Building the Kantorovich potential of four electrons on 10 sites of a simple cubic lattice

A finite lattice model has four electrons, at most two per site. The sites are A (2,0,0), B (0,1,0), C (1,1,0), D (2,1,0), E (1,2,0), F (0,1,1), G (1,1,1), H (2,1,1), J (3,1,1), K (1,2,1). The Coulomb pair energy 36/r is rounded to w = 36, 25, 21, 18, 16, 15, 12, 11 at squared distances r² = 1, 2, 3, 4, 5, 6, 9, 10. A pair on one site has w = 50. The mean occupations are ρ = A 0.35, B 0.3, C 0.85, D 0.75, E 0.35, F 0.2, G 0.35, H 0.35, J 0.25, K 0.25. A plan is a mixture of configurations (lists of occupied sites) with these means, and V is the least mean repulsion of any plan. No quantum state with these occupations has less.

The pair energies are
   A  B  C  D  E  F  G  H  J  K
A 50 16 25 36 16 15 21 25 21 15
B    50 36 18 25 36 25 16 11 21
C       50 36 36 25 36 25 16 25
D          50 25 16 25 36 25 21
E             50 21 25 21 15 36
F                50 36 18 12 25
G                   50 36 18 36
H                      50 36 25
J                         50 16
K                            50

Given any potential u on the sites, call a configuration's repulsion minus its sum of u its net energy. If c is the lowest of the 615 net energies, averaging gives V ≥ c + Σ u_i ρ_i. Start from the Fermi–Amaldi potential, 3/4 of Σ_j w_ij ρ_j, rounded: u = A 78, B 77, C 104, D 98, E 85, F 71, G 93, H 89, J 65, K 78. The lowest is BDGJ, with c = 122 − 77 − 98 − 93 − 65 = −211, so V ≥ −211 + 355.7 = 144.7.

If every lowest configuration has at most k electrons in a set S, but ρ(S) > k, raising u on S by δ gains δ(ρ(S) − k), until a fuller configuration ties. Each step scans many sets for an S with a large gain. It lists the configurations that are lowest, then one that ties with them soonest and its present net energy.
1. S = ACD has ρ = 1.95 but gets 1 from BDGJ. ACFH has 2 there, at 133 − 78 − 104 − 71 − 89 = −209, so δ = 2. Now u = (80, 77, 106, 100, 85, 71, 93, 89, 65, 78), c = −213, V ≥ 146.6.
2. S = CG has ρ = 1.2 but gets 1 from ACFH, ACHK, BDGJ. CDGJ has 2 there, at 156 − 106 − 100 − 93 − 65 = −208, so δ = 5. Now u = (80, 77, 111, 100, 85, 71, 98, 89, 65, 78), c = −218, V ≥ 147.6.
3. S = BCDEFK has ρ = 2.7 but gets 2 from ACFH, ACHK, BDGJ, CDGJ. BDEG has 3 there, at 143 − 77 − 100 − 85 − 98 = −217, so δ = 1. Now u = (80, 78, 112, 101, 86, 72, 98, 89, 65, 79), c = −220, V ≥ 148.3.
4. S = ABCD has ρ = 2.25 but gets 2 from ACFH, ACHK, BDEG, BDGJ, CCJK, CDFJ, CDGJ. ACCH has 3 there, at 175 − 80 − 112 − 112 − 89 = −218, so δ = 2. Now u = (82, 80, 114, 103, 86, 72, 98, 89, 65, 79), c = −224, V ≥ 148.8.
5. S = CDEFGHK has ρ = 3.1 but gets at most 3 from ACCH, ACCK, ACFH, ACHK, BDEG, BDGJ, CCJK, CDFJ, CDGJ. CDFH has 4 there, at 156 − 114 − 103 − 72 − 89 = −222, so δ = 2. Now u = (82, 80, 116, 105, 88, 74, 100, 91, 65, 81), c = −230, V ≥ 149.
6. S = AD has ρ = 1.1 but gets at most 1 from ACCH, ACCK, ACFH, ACHK, BDEG, CCJK, CDFH, CDFJ, CDGJ. BDDG has 2 there, at 161 − 80 − 105 − 105 − 100 = −229, so δ = 1. Now u = (83, 80, 116, 106, 88, 74, 100, 91, 65, 81), c = −231, V ≥ 149.1.
7. S = BCDEHJK has ρ = 3.1 but gets at most 3 from ACCH, ACCK, ACFH, ACHK, BDDG, BDEG, CDFH, CDFJ, CDGJ. CCJK has 4 there, at 148 − 116 − 116 − 65 − 81 = −230, so δ = 1. Now u = (83, 81, 117, 107, 89, 74, 100, 92, 66, 82), c = −234, V ≥ 149.2.
8. S = ADEHJ has ρ = 2.05 but gets at most 2 from ACCH, ACCK, ACHK, BDDG, BDEG, CCJK, CDFH, CDFJ, CDGJ. ACEH has 3 there, at 148 − 83 − 117 − 89 − 92 = −233, so δ = 1. Now u = (84, 81, 117, 108, 90, 74, 100, 93, 67, 82), c = −236, V ≥ 149.25.
9. S = CDEK has ρ = 2.2 but gets 2 from ACCH, ACEH, ACHK, BDDG, BDEG, CDFH, CDFJ, CDGJ. ACCK has 3 there, at 165 − 84 − 117 − 117 − 82 = −235, so δ = 1. Now u = (84, 81, 118, 109, 91, 74, 100, 93, 67, 83), c = −238, V ≥ 149.45.

The lowest configurations can now be mixed into ρ, and such a plan attains the bound:
probability | configuration | repulsion | sum of u
0.2 | BDEG | 18 + 25 + 25 + 25 + 25 + 25 = 143 | 381
0.15 | ACEH | 25 + 16 + 25 + 36 + 25 + 21 = 148 | 386
0.1 | ACCK | 25 + 25 + 15 + 50 + 25 + 25 = 165 | 403
0.1 | BDDG | 18 + 18 + 25 + 50 + 25 + 25 = 161 | 399
0.1 | CDFH | 36 + 25 + 25 + 16 + 36 + 18 = 156 | 394
0.1 | CDFJ | 36 + 25 + 16 + 16 + 25 + 12 = 130 | 368
0.1 | CDJK | 36 + 16 + 25 + 25 + 21 + 16 = 139 | 377
0.05 | ACCH | 25 + 25 + 25 + 50 + 25 + 25 = 175 | 413
0.05 | ACHK | 25 + 25 + 15 + 25 + 25 + 25 = 140 | 378
0.05 | CDGJ | 36 + 36 + 16 + 25 + 25 + 18 = 156 | 394
Hence V = 0.2·143 + 0.15·148 + 0.1·165 + 0.1·161 + 0.1·156 + 0.1·130 + 0.1·139 + 0.05·175 + 0.05·140 + 0.05·156 = 149.45, which is 87.42 below the mean field, ½Σ_ij w_ij ρ_i ρ_j ≈ 236.87. Relative to that 87.42, the gap was 5.4% initially, 2.1% after step 2, 0.51% after step 5, 0.29% after step 7 and 0.23% after step 8.

A state with this density exceeds V by its mean net energy above c. The next configurations are CCHK (1 above), ACDK (2 above), ACFH (2 above), ADEG (2 above), CDFK (2 above) and BDGJ (3 above), which ties with four others. So any state with this density, quantum or classical, whose repulsion is at most 149.55 has at least 90% of its probability on the eleven lowest ones.